Gap of an XYZ ferromagnet at its factorizing field on the star lattice 3.12.12

Spins ½ sit on the star lattice 3.12.12 (each site has 2 triangle bonds and 1 linking bond). H sums a term h over the bonds: P + Q on triangle bonds and 2P + 2Q on linking bonds, where P projects on 3|↑↑⟩ − 4|↓↓⟩ and Q on the singlet. Bound the least nonzero level Δ in the limit of large tori.

All bounds are rounded outwards (lower ones down, upper ones up). The percentage width comes from the printed bounds.

In Pauli matrices, h = 1/2 − (49/100)XX′ − (1/100)YY′ − (7/100)(Z + Z′) on triangle bonds and h = 1 − (49/50)XX′ − (1/50)YY′ − (7/50)(Z + Z′) on linking bonds. The two uniform products of |↑⟩ ± (√3/2)|↓⟩ have zero energy, and overlap by 1/7 per site. This H also governs the second moments of a random circuit of Haar gates on sites of dimension 7.

Upper bounds. Call one ground state's spin 0 and the orthogonal spin 1. Then h on triangle bonds gives 01 the energy 49/50 and 11 the energy 1/25, with amplitude −1/50 for 01 ↔ 10 and −2√3/25 for 01 ↔ 11; h on linking bonds gives 01 the energy 49/25 and 11 the energy 2/25, with amplitude −1/25 for 01 ↔ 10 and −4√3/25 for 01 ↔ 11. Waves of a few flips become orthogonal to both ground states on large tori. One flip spread evenly over all sites costs 2 × 24/25 + 1 × 48/25 = 96/25. The normalized uniform waves of one flip, two on triangle bonds and two on linking bonds have the matrix [[96/25,−4√3/25,−4√6/25], [−4√3/25,147/25,0], [−4√6/25,0,4]], whose lowest level gives Δ ≤ 3.51. Bloch waves of all configurations within 1, 2, 3 moves of one flip (15, 41, 125 per cell, 0.06 s) give 3.51, 3.49, 3.48, and 58.4% of the best one's weight is on single flips. Allowing up to 5 moves gains nothing in the first 3 digits.

Lower bounds come from H² ≥ γH. In H², products of disjoint bonds are ≥ 0, and adjacent ones obey {h,h′} ≥ −c(h + h′), with c set by the worse parity sector of three spins:
linking then triangle, on ↑↑↑, ↓↓↑, ↓↑↓, ↑↓↓: h + h′ = [[54,−48,0,−24], [−48,89,−25,0], [0,−25,75,−50], [−24,0,−50,82]]/50, {h,h′} = [[648,−1032,1200,−1032], [−1032,1600,−1425,1201], [1200,−1425,1250,−1425], [−1032,1201,−1425,1600]]/1250, c = 7√2/50 ≤ 0.198
triangle then triangle, on ↑↑↑, ↓↓↑, ↓↑↓, ↑↓↓: h + h′ = [[36,−24,0,−24], [−24,57,−25,0], [0,−25,50,−25], [−24,0,−25,57]]/50, {h,h′} = [[648,−1032,1200,−1032], [−1032,1600,−1425,1201], [1200,−1425,1250,−1425], [−1032,1201,−1425,1600]]/2500, c = 7/50
Also h² = h on triangle bonds and h² = 2h on linking bonds. So the weakest bonds, the triangle ones, are left with γ = 1 − 2 × 0.14 − 2 × 0.198, and Δ ≥ 0.324.

Knabe's argument squares the star of bonds at each site, which counts each adjacent pair once and each h² twice. The star of 3 has gap ≥ 0.951. Then the weakest bonds, the linking ones, are left with γ = 0.951 + 0.951 − 2 ≈ −0.098, which proves nothing.
The triangles of bonds have gap 43/25. Square each instead, correct the count of h², and pay c for the adjacent pairs left over. Then the weakest bonds, the linking ones, are left with γ = 2 − 4 × 0.198, and Δ ≥ 1.208.

A semidefinite program instead splits H² − γH, sharing out its nearby products and each P and Q among clusters so that every cluster's operator is ≥ 0:
clusters added | shapes so far | unknown weights | Δ ≥ | seconds
three connected sites | 2 | 6 | 1.32 | 0.02
a site with its neighbours and all their mutual bonds | 3 | 16 | 1.54 | 0.04
all connected sets of 4 | 5 | 28 | 1.54 | 0.06
all connected sets of 5 | 8 | 69 | 1.56 | 0.1
Without the products of disjoint bonds, the last row would give 1.52.

So 1.56 ≤ Δ ≤ 3.48, a width of 55% of the upper bound.